A trapped particle with a non-parabolic dispersion

(a) A particle on the line has the energy K + 9x², with ħ = 1 and K = 9p⁶/4 + 9p³/4, where p is its momentum. Enclose its lowest level, written 9E₀.
(b) As in (a), with K = 81p⁶ + 9p³/4.

Bounds are rounded outwards (lower ones down, upper ones up). Gaps and percentages come from the rounded numbers as printed.

(a) In momentum space the trap acts as the kinetic energy and K as the potential. Renaming p as x and dividing by 9 gives H = −d²/dx² + V. Here V = x⁶/4 + x³/4.

For real W(x), integrating ‖ψ′ + Wψ‖² by parts gives H = A†A + U, with A = d/dx + W and U = V + W′ − W². As A†A ≥ 0, E₀ ≥ inf U, and a number lies under U if the difference can be written with no negative term.

With W = ax, U = x⁶/4 + x³/4 − a²x² + a, and inf U is largest near a = 0.537. For W = x/2,
  W′ = 1/2 and W² = x²/4
  U = x⁶/4 + x³/4 − x²/4 + 1/2
  U − 1/6 = x⁶/4 + x³/4 − x²/4 + 1/3 = (x + 1)²[(1/4)x²(x − 1)² + (1/2)(x − 3/4)² + 1/32] + (3/16)(x + 1/3)² ≥ 0
so E₀ ≥ 1/6 > 0.166.

With W = bx³ + ax, U = (1/4 − b²)x⁶ − 2abx⁴ + x³/4 + (3b − a²)x² + a, and inf U is largest near a = 0.626 and b = 0.293. For W = 3x³/10 + 5x/8,
  W′ = 9x²/10 + 5/8 and W² = 9x⁶/100 + 3x⁴/8 + 25x²/64
  U = 4x⁶/25 − 3x⁴/8 + x³/4 + 163x²/320 + 5/8
  U − 5/8 = 4x⁶/25 − 3x⁴/8 + x³/4 + 163x²/320 = (4/25)x²(x² − 3/2)² + (21/200)x²(x + 25/21)² + 19x²/33600 ≥ 0
so E₀ ≥ 5/8 = 0.625.

With W = kx³ + bx + a, U = (1/4 − k²)x⁶ − 2bkx⁴ + (1/4 − 2ak)x³ + (3k − b²)x² − 2abx + b − a², and inf U is largest near a = 0.133, b = 0.748 and k = 0.286. For W = 9x³/32 + 3x/4 + 9/64,
  W′ = 27x²/32 + 3/4 and W² = 81x⁶/1024 + 27x⁴/64 + 81x³/1024 + 9x²/16 + 27x/128 + 81/4096
  U = 175x⁶/1024 − 27x⁴/64 + 175x³/1024 + 9x²/32 − 27x/128 + 2991/4096
  U − 1383/2000 = (x − 2/5)²[(175/1024)(x² + 2x/5 − 11/10)² + (9/1024)(x + 47/30)² + 13/2560] + (1/256)(x − 29/50)² + 31/512000 ≥ 0
so E₀ ≥ 1383/2000 > 0.691.

Upper bound. The mean energy of any trial state is at least E₀. Take ψ = φ = e^(−2x²/3), so that ψ′/φ = −4x/3. Averaging over the normalized φ², x is Gaussian with mean 0 and variance 3/8, so ⟨x²⟩ = 3/8, ⟨x³⟩ = 0 and ⟨x⁶⟩ = 405/512. Then
  kinetic = ⟨16x²/9⟩ = 2/3
  potential = ⟨x⁶/4 + x³/4⟩ = 405/2048
and E₀ ≤ 2/3 + 405/2048 = 5311/6144 < 0.865.

So 0.691 ≤ E₀ ≤ 0.865, a gap of 20% of the zero-point energy (0.856). Numerically (uncertified) E₀ ≈ 0.7937. On the same scale the lower bounds 0.166, 0.625 and 0.691 miss it by 73%, 20% and 12%, and the upper by 8.3%.

(b) Here V = 9x⁶ + x³/4.

With W = ax, U = 9x⁶ + x³/4 − a²x² + a, and inf U is largest near a = 1.58. For W = 4x/3,
  W′ = 4/3 and W² = 16x²/9
  U = 9x⁶ + x³/4 − 16x²/9 + 4/3
  U − 15/16 = 9x⁶ + x³/4 − 16x²/9 + 19/48 = (x − 1/2)²[9x²(x + 1/2)² + (9/2)(x + 19/36)²] + (1/32)(x + 19/18)² + 247/5184 ≥ 0
so E₀ ≥ 15/16 > 0.93.

With W = bx³ + ax, U = (9 − b²)x⁶ − 2abx⁴ + x³/4 + (3b − a²)x² + a, and inf U is largest near a = 1.83 and b = 1.73. For W = 29x³/16 + 29x/16,
  W′ = 87x²/16 + 29/16 and W² = 841x⁶/256 + 841x⁴/128 + 841x²/256
  U = 1463x⁶/256 − 841x⁴/128 + x³/4 + 551x²/256 + 29/16
  U − 29/16 = (1463/256)x²(x² − 3/5)² + (23/80)x²(x + 10/23)² + 187x²/4600 ≥ 0
so E₀ ≥ 29/16 > 1.81.

Upper bound. Take ψ = φ = e^(−3x²/2), so that ψ′/φ = −3x. Averaging over the normalized φ², x is Gaussian with mean 0 and variance 1/6, so ⟨x²⟩ = 1/6, ⟨x³⟩ = 0 and ⟨x⁶⟩ = 5/72. Then
  kinetic = ⟨9x²⟩ = 3/2
  potential = ⟨9x⁶ + x³/4⟩ = 5/8
and E₀ ≤ 3/2 + 5/8 = 17/8 < 2.13.

So 1.81 ≤ E₀ ≤ 2.13, a gap of 16% of the zero-point energy (1.98). Numerically (uncertified) E₀ ≈ 1.982. On the same scale the lower bounds 0.93 and 1.81 miss it by 53% and 8.7%, and the upper by 7.5%.